A one-dimensional mixture of two Bose gases with contact repulsion

Spinless particles fill an infinite line, with ħ = 1, total density 1 and pair potentials λc δ(x − x′). We bound the ground-state energy per particle, E, at λ = 0.05, 0.1, 1 and 10.

Species | Density | Mass | c with A | c with B
A (boson) | 0.7 | 1 | 4 | 1
B (boson) | 0.3 | 4 | 1 | 8

Bounds on E and e(γ) are rounded outwards (lower ones down, upper ones up). Gaps come from the printed numbers.

A Lieb–Liniger gas of density n, inverse mass μ and coupling g has the energy density μn³e(γ)/2, with γ = g/(μn). Here e rises from γ at weak coupling to π²/3, and is enclosed from its integral equation, at the unrounded γ. The lowest state of any symmetry is bosonic, so this is a lower bound for any set of species that share μ and g. Split H into such pieces, where the μ's of those that hold a species add to at most its 1/mass, and the g's of those that hold a pair to at most its λc. The pieces' energies add to a lower bound.

λ | Piece | n | μ | g | γ | e(γ) ≥ | Energy
0.05 | AB | 1 | 0.12 | 0.05 | 0.417 | 0.31366 | 0.018820
0.05 | A | 0.7 | 0.88 | 0.15 | 0.244 | 0.19633 | 0.029630
0.05 | B | 0.3 | 0.13 | 0.35 | 8.97 | 2.2326 | 0.003918
So E ≥ 0.05236.
0.1 | AB | 1 | 0.16 | 0.1 | 0.625 | 0.4402 | 0.03522
0.1 | A | 0.7 | 0.84 | 0.3 | 0.510 | 0.3722 | 0.05362
0.1 | B | 0.3 | 0.09 | 0.7 | 25.9 | 2.838 | 0.00345
So E ≥ 0.0922.
1 | AB | 1 | 0.25 | 1 | 4.00 | 1.584 | 0.1980
1 | A | 0.7 | 0.75 | 3 | 5.71 | 1.878 | 0.2416
So E ≥ 0.439. Unused coupling: BB 7.
10 | AB | 1 | 0.25 | 10 | 40.0 | 2.984 | 0.3730
10 | A | 0.7 | 0.75 | 30 | 57.1 | 3.071 | 0.3950
So E ≥ 0.768. Unused coupling: BB 70.

From above, a group of species shares one Lieb–Liniger wavefunction, with μ averaged over its particles and g over its pairs. Groups that overlap are independent, and add the mean field λc n n′ for each two of their species. Separate domains divide the line; n is then the density inside one, and its energy is weighted by its share.

λ | Group | Domain (share) | n | μ | g | γ | e(γ) ≤ | Energy
0.05 | A | 1 (1) | 0.7 | 1 | 0.2 | 0.286 | 0.22616 | 0.038786
0.05 | B | 1 (1) | 0.3 | 0.25 | 0.4 | 5.33 | 1.8223 | 0.006150
Mean field adds 0.010500, so E ≤ 0.05544.
0.1 | A | 1 (1) | 0.7 | 1 | 0.4 | 0.571 | 0.4091 | 0.07016
0.1 | B | 1 (1) | 0.3 | 0.25 | 0.8 | 10.7 | 2.356 | 0.00795
Mean field adds 0.02100, so E ≤ 0.0992.
1 | A | 1 (1) | 0.7 | 1 | 4 | 5.71 | 1.879 | 0.3222
1 | B | 1 (1) | 0.3 | 0.25 | 8 | 107 | 3.170 | 0.0107
Mean field adds 0.2100, so E ≤ 0.543.
10 | A | 1 (0.78) | 35/39 | 1 | 40 | 44.6 | 3.015 | 0.8499
10 | B | 2 (0.22) | 15/11 | 0.25 | 80 | 235 | 3.235 | 0.2256
So E ≤ 1.076.

Method | λ = 0.05 | λ = 0.1 | λ = 1 | λ = 10
E ≥, pieces of one species (0.02 s per λ) | 0.04493 | 0.0780 | 0.332 | 0.537
E ≥, pieces of up to two species (0.03 s) | 0.05236 | 0.0922 | 0.439 | 0.768
E ≤, all independent | 0.05544 | 0.0992 | 0.543 | 2.638
E ≤, one group | 0.06380 | 0.1174 | 0.614 | 1.157
E ≤, all apart | 0.09015 | 0.1574 | 0.654 | 1.076
E ≤, best grouping | 0.05544 | 0.0992 | 0.543 | 1.076
best gap/upper bound | 5.6% | 7.1% | 19% | 29%